A ladder of bounds on the lowest ¹Σ⁺, ³Σ⁺ and ³Π levels of LiHe₂H⁶⁺ (line, R = 1.25 bohr)

Two electrons move in the continuum around fixed nuclei: He(1), He(2), Li and H lie on a line in that order, with spacing R, where R = 1.25. In atomic units Ĥ = h₁ + h₂ + 1/r₁₂, with h = −∇²/2 − 2/r_He(1) − 2/r_He(2) − 3/r_Li − 1/r_H. Energies omit the nuclear repulsion, 3/1.25 + 4/1.25 + 6/1.25 + 2/2.5 + 6/2.5 + 2/3.75 ≈ 14.133. The point group is C∞v, of whose rotations about the z axis only multiples of 45° are used to sort the states. In each of the sectors ¹Σ⁺ (totally symmetric), ³Σ⁺ and ³Π (transforming like x), the levels are E₀ ≤ E₁ ≤ …, with each multiplet counted once. Enclose E₀.

Bounds are rounded outwards (lower ones and ρ down, upper ones up). Percentage gaps come from the printed numbers.

The simplest bound unites the centres. With the hydrogen-like g_A = −∇²/2 − 8/r_A, h = (1/4)g_He(1) + (1/4)g_He(2) + (3/8)g_Li + (1/8)g_H, so dropping the repulsion and filling each g's shells gives at least −64 for singlets (1s²) and −40 for triplets (1s 2s). The states of h below −2.19 are counted by the eigenvalues above 1 of its Birman–Schwinger kernel. Expanding that in 1540 Sturmians, with a bound on the rest, shows that eigenvalue number 16 is at most 0.964, so there are only 15: 7×σ + 3×π + δ. Gaussian orbitals |i⟩ approximate those, and 3×π + 5×σ + δ more allow for correlation. Bounds on their residuals prove h ≥ Σ eᵢ|i⟩⟨i| − 2.19(1 − P), where P projects on all 28. These are the main ones used below, with their radius about the centre of charge, their mean inverse distance from each kind of centre (which shows where they sit) and their e:

orbital | √⟨r²⟩ | ⟨1/r_He(1)⟩ | ⟨1/r_He(2)⟩ | ⟨1/r_Li⟩ | ⟨1/r_H⟩ | e
1σ | 0.910 | 0.43 | 0.94 | 2.85 | 0.75 | −7.782
2σ | 1.06 | 0.99 | 1.96 | 0.95 | 0.43 | −6.097
3σ | 1.68 | 1.84 | 1.04 | 0.62 | 0.38 | −4.662
1π | 1.38 | 0.50 | 0.82 | 0.88 | 0.51 | −3.871
4σ | 2.0 | 0.39 | 0.54 | 1.00 | 1.33 | −3.674
5σ | 1.8 | 0.48 | 0.84 | 0.70 | 0.51 | −3.100
2π | 1.8 | 0.62 | 0.69 | 0.65 | 0.48 | −3.012
3π | 2.5 | 0.45 | 0.53 | 0.52 | 0.46 | −2.270

¹Σ⁺ has 12·13/2 (σ⊗σ) + 6·7/2 (π⊗π) + 2·3/2 (δ⊗δ) = 102 configurations. ³Σ⁺ has 12·11/2 (σ⊗σ) + 6·5/2 (π⊗π) + 2·1/2 (δ⊗δ) = 82 configurations. ³Π has 12·6 (σ⊗π) + 6·2 (π⊗δ) = 84 configurations. Without repulsion a configuration has its bare energy, the sum of its e. A state with an electron outside P is only known to lie above −7.782 − 2.19 = −9.972, a ceiling on every bound from these orbitals. Bazley's projection restores part of the repulsion: by Cauchy–Schwarz, 1/r₁₂ is at least the operator that is (Q r₁₂ Q)⁻¹ on a set Q of configurations and 0 elsewhere, so that replacement lowers every level.

Alone in Q, a configuration is lifted by 1/⟨r₁₂⟩, which is less than its true ⟨1/r₁₂⟩, while the others stay at their bare energies. The lowest few are:

sector | configuration | bare | ⟨r₁₂⟩ | bare + 1/⟨r₁₂⟩ | ⟨1/r₁₂⟩
¹Σ⁺ | (1σ)² | −7.782 − 7.782 = −15.564 | 0.7885 | −14.30 | 1.76
¹Σ⁺ | 1σ 2σ | −7.782 − 6.097 = −13.879 | 1.394 | −13.16 | 1.02
¹Σ⁺ | 1σ 3σ | −7.782 − 4.662 = −12.444 | 2.103 | −11.97 | 0.668
¹Σ⁺ | (2σ)² | −6.097 − 6.097 = −12.194 | 1.151 | −11.33 | 1.23
³Σ⁺ | 1σ 2σ | −7.782 − 6.097 = −13.879 | 1.611 | −13.26 | 0.711
³Σ⁺ | 1σ 3σ | −7.782 − 4.662 = −12.444 | 2.155 | −11.98 | 0.560
³Σ⁺ | 1σ 4σ | −7.782 − 3.674 = −11.456 | 1.591 | −10.83 | 0.742
³Σ⁺ | 1σ 5σ | −7.782 − 3.100 = −10.882 | 1.854 | −10.34 | 0.635
³Π | 1σ 1π | −7.782 − 3.871 = −11.653 | 1.515 | −10.99 | 0.779
³Π | 1σ 2π | −7.782 − 3.012 = −10.794 | 1.986 | −10.29 | 0.609
³Π | 1σ 3π | −7.782 − 2.270 = −10.052 | 2.456 | −9.64 | 0.504
³Π | 2σ 1π | −6.097 − 3.871 = −9.968 | 1.703 | −9.38 | 0.689

With Q made of all configurations of the lowest orbitals (26 s in all), each sector's first two levels are bounded as follows:

orbitals | size of Q in ¹Σ⁺ | E₀ ≥ | E₁ ≥ | size of Q in ³Σ⁺ | E₀ ≥ | E₁ ≥ | size of Q in ³Π | E₀ ≥ | E₁ ≥
1 | 1 | −14.296 | −13.879 | 0 | −13.879 | −12.444 | 0 | −11.653 | −10.794
2 | 3 | −14.267 | −13.084 | 1 | −13.259 | −12.444 | 0 | −11.653 | −10.794
3 | 6 | −14.261 | −13.044 | 3 | −13.233 | −11.944 | 0 | −11.653 | −10.794
5 | 7 | −14.255 | −13.044 | 3 | −13.233 | −11.944 | 3 | −10.993 | −10.794
7 | 16 | −14.218 | −13.032 | 10 | −13.226 | −11.934 | 5 | −10.986 | −10.794
15 | 35 | −14.208 | −13.017 | 24 | −13.219 | −11.915 | 24 | −10.963 | −10.259
21 | 61 | −14.155 | −12.994 | 46 | −13.212 | −11.908 | 50 | −10.948 | −10.225
28 | 102 | −14.118 | −12.966 | 82 | −13.204 | −11.897 | 84 | −10.932 | −10.221

For a normalized ψ of K symmetrized correlated Gaussians, λ = ⟨Ĥ⟩ is an upper bound and r = (Ĥ − λ)ψ is the residual. If λ < ρ ≤ E₁, then (Ĥ − E₀)(Ĥ − ρ) ≥ 0, which gives Temple's E₀ ≥ λ − ‖r‖²/(ρ − λ). Even with half its kinetic energy, h is certified to stay above −14.2. So with T the electrons' kinetic energy and any s > 0, Ĥ + c ≥ (T + s)/2 for c = 28.4 + s/2. Dividing the product by Ĥ + c discounts the residual's short wavelengths, and gives the weighted bound E₀ ≥ λ − μ(ρ + c)/(ρ − λ) for a certified μ ≥ 2⟨r|(T + s)⁻¹|r⟩. Both norms are rounded up far enough to cover the rounding of λ.

¹Σ⁺ has ρ = −12.966, s = 5 and c = 30.9:

K | λ | ‖r‖² | μ | Temple's bound | weighted bound | seconds
4 | −13.805 | 27.8 | 0.312 | −47.0 | −20.475 | 0.3
8 | −13.944 | 18.9 | 0.127 | −33.3 | −16.273 | 0.6
16 | −13.995 | 11.0 | 0.0391 | −24.7 | −14.677 | 1.2
32 | −14.011 | 6.29 | 0.00813 | −20.04 | −14.151 | 2.4
64 | −14.0148 | 3.36 | 0.00136 | −17.22 | −14.0381 | 6.3
128 | −14.01532 | 1.18 | 0.000136 | −15.14 | −14.01765 | 18
256 | −14.015372 | 0.513 | 1.24×10⁻⁵ | −14.505 | −14.015584 | 61

In the last row ρ − λ = 1.049372, so the weighted bound subtracts 1.24×10⁻⁵·17.934/1.049372 ≤ 0.000212.

³Σ⁺ has ρ = −11.897, s = 5 and c = 30.9:

K | λ | ‖r‖² | μ | Temple's bound | weighted bound | seconds
4 | −12.948 | 22.5 | 0.270 | −34.4 | −17.830 | 0.2
8 | −13.105 | 20.4 | 0.159 | −30.0 | −15.607 | 0.5
16 | −13.167 | 12.4 | 0.0468 | −22.94 | −13.868 | 1.0
32 | −13.186 | 6.05 | 0.00913 | −17.88 | −13.321 | 2.3
64 | −13.1898 | 2.60 | 0.00128 | −15.21 | −13.2087 | 5.6
128 | −13.19035 | 1.21 | 0.000141 | −14.126 | −13.19243 | 17
256 | −13.190400 | 0.402 | 1.59×10⁻⁵ | −13.502 | −13.190634 | 58

In the last row ρ − λ = 1.293400, so the weighted bound subtracts 1.59×10⁻⁵·19.003/1.293400 ≤ 0.000234.

³Π has ρ = −10.221, s = 10 and c = 33.4 (its Gaussians also reach ³Φ, which Bazley's bound puts above −9.972):

K | λ | ‖r‖² | μ | Temple's bound | weighted bound | seconds
4 | −10.773 | 15.1 | 0.120 | −38.2 | −15.812 | 0.3
8 | −10.868 | 11.2 | 0.0594 | −28.2 | −12.997 | 0.7
16 | −10.905 | 6.64 | 0.0225 | −20.62 | −11.668 | 1.7
32 | −10.916 | 3.95 | 0.00520 | −16.60 | −11.090 | 4.0
64 | −10.9189 | 2.33 | 0.000986 | −14.26 | −10.9517 | 10
128 | −10.91930 | 0.897 | 0.000202 | −12.21 | −10.92601 | 30
256 | −10.91937 | 0.368 | 5.20×10⁻⁵ | −11.447 | −10.92110 | 88

In the last row ρ − λ = 0.69837, so the weighted bound subtracts 5.20×10⁻⁵·23.179/0.69837 ≤ 0.00173.

Here are the lower bounds together. In brackets is each one's gap to the best upper bound, relative to the ionization energy (the ion's ground energy, from a separate trial function, less this level's upper bound: −7.780 + 14.015 = 6.235 for ¹Σ⁺, −7.780 + 13.190 = 5.410 for ³Σ⁺, −7.780 + 10.919 = 3.139 for ³Π).

method | ¹Σ⁺ | ³Σ⁺ | ³Π
united centres | −64 (802%) | −40 (496%) | −40 (926%)
bare | −15.564 (25%) | −13.879 (13%) | −11.653 (23%)
Bazley, one configuration | −14.296 (4.5%) | −13.259 (1.3%) | −10.993 (2.3%)
Bazley, 28 orbitals | −14.118 (1.6%) | −13.204 (0.25%) | −10.932 (0.40%)
Temple | −14.505 (7.9%) | −13.502 (5.8%) | −11.447 (17%)
weighted | −14.015584 (0.0034%) | −13.190634 (0.0043%) | −10.92110 (0.055%)
E₀ ∈ | [−14.015584, −14.015372] | [−13.190634, −13.190400] | [−10.92110, −10.91937]

³Σ⁺ − ¹Σ⁺ is in [0.824738, 0.825184], and the first row whose bound on ³Σ⁺ proves that order is "bare". ³Π − ¹Σ⁺ is in [3.094272, 3.096214], and the first row whose bound on ³Π proves that order is "bare". Adding at least 14.133 for the centres puts ¹Σ⁺ above 0.117, at least 7.339 above separated ground-state Li⁺ + He²⁺ + He²⁺ + H⁺ (at most −(3 − 5/16)² ≤ −7.222, by a screened 1s² trial function). Adding at least 14.133 for the centres puts ³Σ⁺ above 0.942, at least 7.442 above separated ground-state Li²⁺ + He⁺ + He²⁺ + H⁺ (−9/2 − 2 = −6.5). The lowest triplet is ³Σ⁺, as the same methods give ³Π ≥ −10.92110 and at least −9.972 in every other sector. The last trial functions have these means, which are not bounds (Σ runs over the electrons, and equivalent centres are averaged):

state | kinetic energy | r₁₂ | 1/r₁₂ | Σ1/r_He(1) | Σ1/r_He(2) | Σ1/r_Li | Σ1/r_H
¹Σ⁺ | 6.800 | 1.04 | 1.317 | 0.981 | 2.235 | 4.768 | 1.396
³Σ⁺ | 7.071 | 1.74 | 0.655 | 1.565 | 2.742 | 3.710 | 1.172
³Π | 5.754 | 1.72 | 0.683 | 0.972 | 1.752 | 3.566 | 1.210